Freezing one spin at a time: a lower bound for a 15-site piece of the square lattice in the Hubbard model

The sites, with one orbital each, lie on a square grid:

 1   2   3   4
 5   6   7   8
 9  10      11
12  13  14  15

The 20 nearest-neighbour bonds are 1–2–3–4, 5–6–7–8, 9–10, 12–13–14–15, 1–5, 2–6, 3–7, 4–8, 5–9, 6–10, 8–11, 9–12, 10–13 and 11–15. The Hamiltonian is H = −t Σ hᵢⱼ + U Σ nᵢ↑nᵢ↓, where hᵢⱼ = Σσ (c†ᵢσ cⱼσ + h.c.) hops along a bond. Here t = 1 and U = 4, so energies are in units of t.

We bound E₀, the lowest energy of this finite lattice model with 10 electrons, from below using only 15×15 matrices.

Bounds are rounded outwards (lower ones down, upper ones up), unless marked “about”. Gaps and percentages come from the printed numbers.

The one-electron levels are ±2.900, ±2.236, ±1.894, ±1.208, ±1, ±0.738 and 0 (three times), so 10 free electrons close a shell below a gap of 0.262. Minimizing the one-body part and the interaction separately gives about −18.48. From above, the best determinant found, which breaks spin symmetry with |n↑ − n↓| up to 0.65, gives −12.140 and a matrix-product state of bond dimension 200 gives E₀ ≤ −13.923, a correlation energy of 1.783.

Every multiplet has a state with five electrons of each spin. Write H = H↑ + H↓, where H↑ has the up spins' one-body terms and half of the interaction. The down electrons don't move in H↑ (a Falicov–Kimball model), so its minimum is found by freezing them on five sites, raising those by 2, and filling the lowest five levels. H↓ has the same minimum. There are 3,003 patterns, in 1,527 symmetry classes, and all were bounded in interval arithmetic in 0.1 s. These are the lowest eight and the highest two. A bond is cut if just one of its ends holds a frozen electron.

frozen on | equivalent patterns | bonds cut | moving electrons there | energy ≥
{1, 2, 3, 4, 10} | 2 | 7 | 0.37 | −7.6497
{1, 4, 7, 9, 12} | 2 | 10 | 0.46 | −7.5973
{1, 4, 6, 7, 12} | 2 | 11 | 0.51 | −7.5955
{4, 6, 7, 10, 12} | 1 | 10 | 0.54 | −7.5879
{1, 4, 6, 7, 10} | 2 | 10 | 0.51 | −7.5809
{4, 6, 7, 9, 12} | 2 | 10 | 0.51 | −7.5732
{1, 2, 3, 4, 12} | 2 | 6 | 0.40 | −7.5649
{1, 4, 7, 10, 12} | 1 | 12 | 0.54 | −7.5626
{3, 6, 8, 13, 15} | 2 | 15 | 0.83 | −6.7211
{3, 8, 9, 13, 15} | 1 | 14 | 0.80 | −6.6797

With {1, 2, 3, 4, 10} frozen, the filled levels are −2.450, −1.863, −1.751, −0.829 and −0.756, and the next is 0.355. Before rounding, the filled levels add up to the table's first energy, so E₀ ≥ 2×(−7.6497) = −15.2994. That closes 70% of the distance from −18.48 to the upper bound and leaves 77% of the correlation energy.

Nothing yet makes the frozen and the moving electrons share one density, as the two spins do at Sᶻ = 0 in any multiplet. Adding Σ wᵢ(nᵢ↑ − nᵢ↓) to H↑ and subtracting it from H↓ leaves H unchanged, and keeps the halves mirror images. A moving electron now pays wᵢ and a frozen one −wᵢ. The table gives mean densities per spin and site for the pattern above, each rounded on its own, and tuned values of w, with w₁ = 0.

equivalent sites | frozen | moving | trial state | w
1 | 1 | 0.06 | 0.36 | 0
2, 5 | 1/2 | 0.27 | 0.33 | 0.06
3, 9 | 1/2 | 0.28 | 0.32 | 0.04
4, 12 | 1/2 | 0.24 | 0.32 | −0.07
6 | 0 | 0.47 | 0.34 | 0.13
7, 10 | 1/2 | 0.26 | 0.30 | −0.03
8, 13 | 0 | 0.49 | 0.34 | 0.09
11, 14 | 0 | 0.45 | 0.35 | 0.05
15 | 0 | 0.48 | 0.38 | 0.08

lowest patterns now | bonds cut | filled levels' sum ≥ | Σw over the pattern | energy ≥
{1, 2, 3, 4, 10} | 7 | −7.4161 | 0 | −7.4161
{4, 6, 11, 12, 15} | 10 | −7.2959 | 0.12 | −7.4159
{1, 6, 7, 10, 11} | 10 | −7.2954 | 0.12 | −7.4154
{2, 3, 8, 11, 13} | 10 | −7.0821 | 0.33 | −7.4121
{6, 7, 11, 12, 15} | 9 | −7.2517 | 0.16 | −7.4117
{2, 4, 6, 12, 15} | 11 | −7.2807 | 0.13 | −7.4107

So E₀ ≥ 2×(−7.4161) = −14.8322, and the gap shrinks by 34%, to 51% of the correlation energy. For other U and electron numbers N the same steps give:

U | N | a lowest pattern at w = 0 | bonds cut | E₀ ≥ | with tuned w | E₀ ≤ (determinant)
−4 | 10 | {2, 5, 8, 13, 15} | 14 | −29.974 | −29.630 | −27.010
0.5 | 10 | {4, 6, 7, 10, 12} | 10 | −17.911 | −17.687 | −17.601
2 | 10 | {4, 6, 7, 10, 12} | 10 | −16.510 | −16.089 | −15.017
8 | 10 | {1, 2, 3, 4, 10} | 7 | −14.377 | −13.803 | −9.649
16 | 10 | {1, 2, 3, 4, 10} | 7 | −13.738 | −13.212 | −9.237
4 | 4 | {11, 15} | 2 | −10.207 | −9.657 | −9.145
4 | 6 | {11, 14, 15} | 2 | −13.295 | −12.815 | −11.647
4 | 8 | {3, 4, 9, 12} | 6 | −14.620 | −14.346 | −12.472
4 | 12 | {1, 4, 7, 10, 11, 12} | 14 | −14.364 | −13.974 | −11.172
4 | 14 | {2, 4, 7, 10, 11, 12, 14} | 17 | −12.950 | −12.527 | −9.323
4 | 16 | {1, 2, 3, 6, 8, 9, 13, 15} | 17 | −8.950 | −8.527 | −5.323